Borromean windows of AABB and its parts, in two-Yukawa wells

Particles move in the three-dimensional continuum at zero total momentum, with H = Σkᵢpᵢ² + gΣxᵢⱼ v(rᵢⱼ), p = −i∇ and v(r) = 2 exp(−3r)/r − exp(−r)/r. Here k = ħ²/2m is 1/2 for A and 1 for B, and x is 0 for AA, 1 for AB and 1.3 for BB. Like particles are bosons. For AAB, ABB and AABB, numbered as written, bound the critical g above which H has negative spectrum. Which can be bound while none of their parts is?

Bounds are rounded outwards (lower ones down, upper ones up), which can only narrow a proved window. The table's ratios come from the printed bounds, and are also rounded outwards.

Counting nodes at zero energy shows that p² + gv first binds at g₀ ∈ [2.9453, 2.9454]. So a pair binds at g₀(kᵢ + kⱼ)/x, which is in [4.417, 4.419] for AB and [4.531, 4.532] for BB.
If the kinetic energy T is at least Σaᵢⱼpᵢⱼ², with each pᵢⱼ conjugate to rᵢⱼ, then H ≥ 0 for g ≤ g₀ min(a/x). The naive shares (kᵢ + kⱼ)/(number of bodies − 1) drop each pair's overall motion, and Hall and Post's (kᵢ + kⱼ)(mᵢ + mⱼ)/Σm do not. Better still, take a simplex with squared edges Dᵢⱼ, put (Dⱼₗ − Dᵢₗ)/2Dᵢⱼ of each spectator's pₗ into pᵢⱼ, match T whenever pᵢ = −pⱼ and the rest vanish, and tune D until a is nearly proportional to x. Shares and their equations are exact rationals, used unrounded, and decimals of a/x are rounded down. In the other direction, a trial state has negative energy above g = ⟨T⟩/⟨−Σxv⟩.

AAB. For AB, the naive a/x = 3/4 gives 2.208, and Hall and Post's 9/10 gives 2.650. Edges D₁₂ = 21 and D₁₃ = 17 give p₁₂ = (p₁ − p₂)/2 and p₁₃ = (p₁ − p₃)/2 − (2/17)p₂. Matching needs
a₁₂ + 0.7630 a₁₃ ≈ 1
(1/4) a₁₂ + 1.1462 a₁₃ ≈ 1.5
so T ≈ 0.001811 p₁₂² + 1.308 (p₁₃² + p₂₃²). Now a/x ≥ 1.308, and nothing binds up to 3.852.

ABB. For AB and BB, the naive a/x = (3/4, 10/13) gives 2.208, and Hall and Post's (9/8, 10/13) gives 2.265. Edges D₁₂ = 17 and D₂₃ = 20 give p₁₂ = (p₁ − p₂)/2 + (3/34)p₃ and p₂₃ = (p₂ − p₃)/2. Matching needs
(338/289) a₁₂ + (1/4) a₂₃ = 3/2
(200/289) a₁₂ + a₂₃ = 2
so T = (289/288) (p₁₂² + p₁₃²) + (47/36) p₂₃². Now a/x ≥ (1.003, 1.004), and nothing binds up to 2.954.

AABB. For AB and BB, the naive a/x = (1/2, 20/39) gives 1.472, and Hall and Post's (3/4, 20/39) gives 1.510. Edges D₁₂ = 38, D₁₃ = 35 and D₃₄ = 36 give p₁₂ = (p₁ − p₂)/2, p₁₃ = (p₁ − p₃)/2 − (3/70)p₂ + (1/70)p₄ and p₃₄ = (p₃ − p₄)/2. Matching needs
a₁₂ + (1444/1225) a₁₃ = 1
(1/4) a₁₂ + (1774/1225) a₁₃ + (1/4) a₃₄ = 3/2
(1296/1225) a₁₃ + a₃₄ = 2
so T = (2/363) p₁₂² + (1225/1452) (p₁₃² + p₁₄² + p₂₃² + p₂₄²) + (134/121) p₃₄². Now a/x ≥ (0.8436, 0.8518), and nothing binds up to 2.484.

Sums of correlated Gaussians (their number and time in brackets) give upper bounds. The last column is the critical g relative to the g at which one of the cluster's pairs first binds, so it is at most 1.
cluster | critical g ≥ | ≤, small basis | ≤, large basis | ratio
AAB | 3.852 | 4.332 (8, 0.1 s) | 4.281 (32, 1.3 s) | [0.871, 0.970]
ABB | 2.954 | 3.585 (8, 0.2 s) | 3.545 (32, 2.4 s) | [0.668, 0.803]
AABB | 2.484 | 3.162 (10, 0.7 s) | 3.134 (48, 16 s) | [0.562, 0.710]
AAB is bound with no bound part for 4.281 < g ≤ 4.417. ABB is bound with no bound part for 3.545 < g ≤ 4.417. AABB has negative spectrum before any pair does, but ABB is only excluded up to 2.954, so which of them binds first is undecided.